Ground-state bootstrap of three planar rotors with antiferromagnetic coupling

The angles φⱼ have period 2π, and nⱼ = −i ∂/∂φⱼ has no cut-off. H = n₁² + n₂² + n₃² + V, with
  V = −4 cos 2φ₁ + cos(φ₁ − φ₃) + cos(φ₂ − φ₃) − 6 cos 2φ₃.
Bound the ground energy E₀ on both sides.

Bounds are rounded outwards (lower ones down, upper ones up). Gaps and growth factors come from the printed numbers.

The ground state is invariant under (φ₁, φ₂, φ₃) → (−φ₁, −φ₂, −φ₃) and (φ₁, φ₂, φ₃) → (φ₁ + π, φ₂ + π, φ₃ + π). For an angle θ, write i[H, θ] = 2κm with [θ, m] = i, and V′ = i[m, V]. The stationarity of m sin tθ is the recursion 2κt⟨m cos tθ m⟩ = ⟨V′ sin tθ⟩ − ½κt³⟨cos tθ⟩. For instance, at t = 1:
  θ = 2φ₁: κ = 4, m = 0.5n₁, V′ = 4 sin 2φ₁ − 0.5 sin(φ₁ − φ₃)
    ⟨m cos θ m⟩ = (8 − 8⟨cos 2φ₁⟩ − ⟨cos(φ₁ + φ₃)⟩ − 8⟨cos 4φ₁⟩ + ⟨cos(3φ₁ − φ₃)⟩)/32
  θ = φ₁ − φ₃: κ = 2, m = 0.5n₁ − 0.5n₃, V′ = 4 sin 2φ₁ − sin(φ₁ − φ₃) − 0.5 sin(φ₂ − φ₃) − 6 sin 2φ₃
    ⟨m cos θ m⟩ = (−2 + 20⟨cos(φ₁ + φ₃)⟩ − 4⟨cos(φ₁ − φ₃)⟩ − ⟨cos(φ₁ − φ₂)⟩ − 8⟨cos(3φ₁ − φ₃)⟩ + 2⟨cos(2φ₁ − 2φ₃)⟩ + ⟨cos(φ₁ + φ₂ − 2φ₃)⟩ − 12⟨cos(φ₁ − 3φ₃)⟩)/16
  θ = φ₂ − φ₃: κ = 2, m = 0.5n₂ − 0.5n₃, V′ = −0.5 sin(φ₁ − φ₃) − sin(φ₂ − φ₃) − 6 sin 2φ₃
    ⟨m cos θ m⟩ = (−2 − ⟨cos(φ₁ − φ₂)⟩ + 12⟨cos(φ₂ + φ₃)⟩ − 4⟨cos(φ₂ − φ₃)⟩ + ⟨cos(φ₁ + φ₂ − 2φ₃)⟩ + 2⟨cos(2φ₂ − 2φ₃)⟩ − 12⟨cos(φ₂ − 3φ₃)⟩)/16

For a real periodic F, H is the local energy ε = (H exp F)/exp F plus a positive form in the operators ∂ⱼ − ∂ⱼF. Take
  F = 0.6 cos 2φ₁ − 0.1 cos(φ₁ − φ₃) − 0.2 cos(φ₂ − φ₃) + 0.8 cos 2φ₃
  ∂₁F = −1.2 sin 2φ₁ + 0.1 sin(φ₁ − φ₃)
  ∂₂F = 0.2 sin(φ₂ − φ₃)
  ∂₃F = −0.1 sin(φ₁ − φ₃) − 0.2 sin(φ₂ − φ₃) − 1.6 sin 2φ₃
  ε = −2.05 − 1.6 cos 2φ₁ + 0.28 cos(φ₁ + φ₃) + 0.8 cos(φ₁ − φ₃) − 0.02 cos(φ₁ − φ₂) + 0.32 cos(φ₂ + φ₃) + 0.6 cos(φ₂ − φ₃) − 2.8 cos 2φ₃ + 0.72 cos 4φ₁ − 0.12 cos(3φ₁ − φ₃) + 0.01 cos(2φ₁ − 2φ₃) + 0.02 cos(φ₁ + φ₂ − 2φ₃) − 0.16 cos(φ₁ − 3φ₃) + 0.04 cos(2φ₂ − 2φ₃) − 0.32 cos(φ₂ − 3φ₃) + 1.28 cos 4φ₃
A sum of squares proves ε ≥ −7, so E₀ ≥ −7. With more harmonics,
  F = 0.78 cos 2φ₁ − 0.09 cos(φ₁ − φ₃) − 0.24 cos(φ₂ − φ₃) + 0.9 cos 2φ₃ − 0.04 cos 4φ₁ − 0.05 cos 4φ₃
  ε = −2.9353 − 0.6304 cos 2φ₁ + 0.3024 cos(φ₁ + φ₃) + 0.82 cos(φ₁ − φ₃) − 0.0216 cos(φ₁ − φ₂) + 0.432 cos(φ₂ + φ₃) + 0.52 cos(φ₂ − φ₃) − 2.04 cos 2φ₃ + 0.5768 cos 4φ₁ − 0.0144 cos(3φ₁ + φ₃) − 0.1404 cos(3φ₁ − φ₃) + 0.0081 cos(2φ₁ − 2φ₃) + 0.0216 cos(φ₁ + φ₂ − 2φ₃) − 0.018 cos(φ₁ + 3φ₃) − 0.162 cos(φ₁ − 3φ₃) + 0.0576 cos(2φ₂ − 2φ₃) − 0.048 cos(φ₂ + 3φ₃) − 0.432 cos(φ₂ − 3φ₃) + 0.82 cos 4φ₃ − 0.2496 cos 6φ₁ + 0.0144 cos(5φ₁ − φ₃) + 0.018 cos(φ₁ − 5φ₃) + 0.048 cos(φ₂ − 5φ₃) − 0.36 cos 6φ₃ + 0.0128 cos 8φ₁ + 0.02 cos 8φ₃
Now ε ≥ −6.31, so E₀ ≥ −6.31.

At level L, an operator O combines products of up to L of V's exponentials, and of up to L − 1 with one nⱼ. Every state has ⟨O†O⟩ ≥ 0, and the ground state is stationary and has ⟨O†[H, O]⟩ ≥ 0 too. The least and greatest ⟨H⟩ that they allow bound E₀, by exactly checked semidefinite duals. The gap is from the lower bound to the best trial energy, relative to the energy gained from V, −E₀ ≈ 5.43.

L | operators | lower, from ⟨O†O⟩ alone | lower | upper | gap | seconds
1 | 12 | −6.25 | −6.02 | none | 0.11 | 0.09
2 | 64 | −5.470 | −5.447 | −2.32 | 0.0035 | 9

Trial states give E₀ ≤ −5.416 (a product state) and E₀ ≤ −5.428 (all |nⱼ| ≤ 9). With constraints left out at level 2:

restriction | lower | distance from the best trial energy grows by
only multiples of one term's angle | −5.474 | ×2.4
⟨O†[H, O]⟩ ≥ 0 only at level 1, stationarity kept | −5.468 | ×2.1
no product of two exponentials | −5.528 | ×5.3
no new operator uses φ₁ − φ₃ | −5.488 | ×3.2
no new operator uses 2φ₃ | −5.512 | ×4.4

The constraints bound other means too. The last two columns are uncertified.

mean of | certified at level 2, with ⟨H⟩ ≤ the trial energy | an optimum of ⟨O†O⟩ ≥ 0 at level 1 | product state
cos(φ₁ − φ₃) | [−0.832, −0.780] | −0.70 | −0.82
cos(φ₂ − φ₃) | [−0.61, −0.50] | −0.61 | −0.54
cos 2φ₁ | [0.639, 0.661] | 0.68 | 0.65
cos 2φ₃ | [0.709, 0.723] | 0.73 | 0.72
n₁² | [1.09, 1.20] | 0.85 | 1.16
n₁n₂ | [−0.019, 0.016] | 0 within 10⁻⁴ | 0 within 10⁻⁴
n₃² | [1.461, 1.541] | 1.12 | 1.51

Second-order perturbation theory gives −7.00, which is provably too low. The harmonic approximation min V + ½Σω, with min V ≈ −12 and ω ≈ 1.39, 5.81, 7.23, gives −4.785, which is provably too high.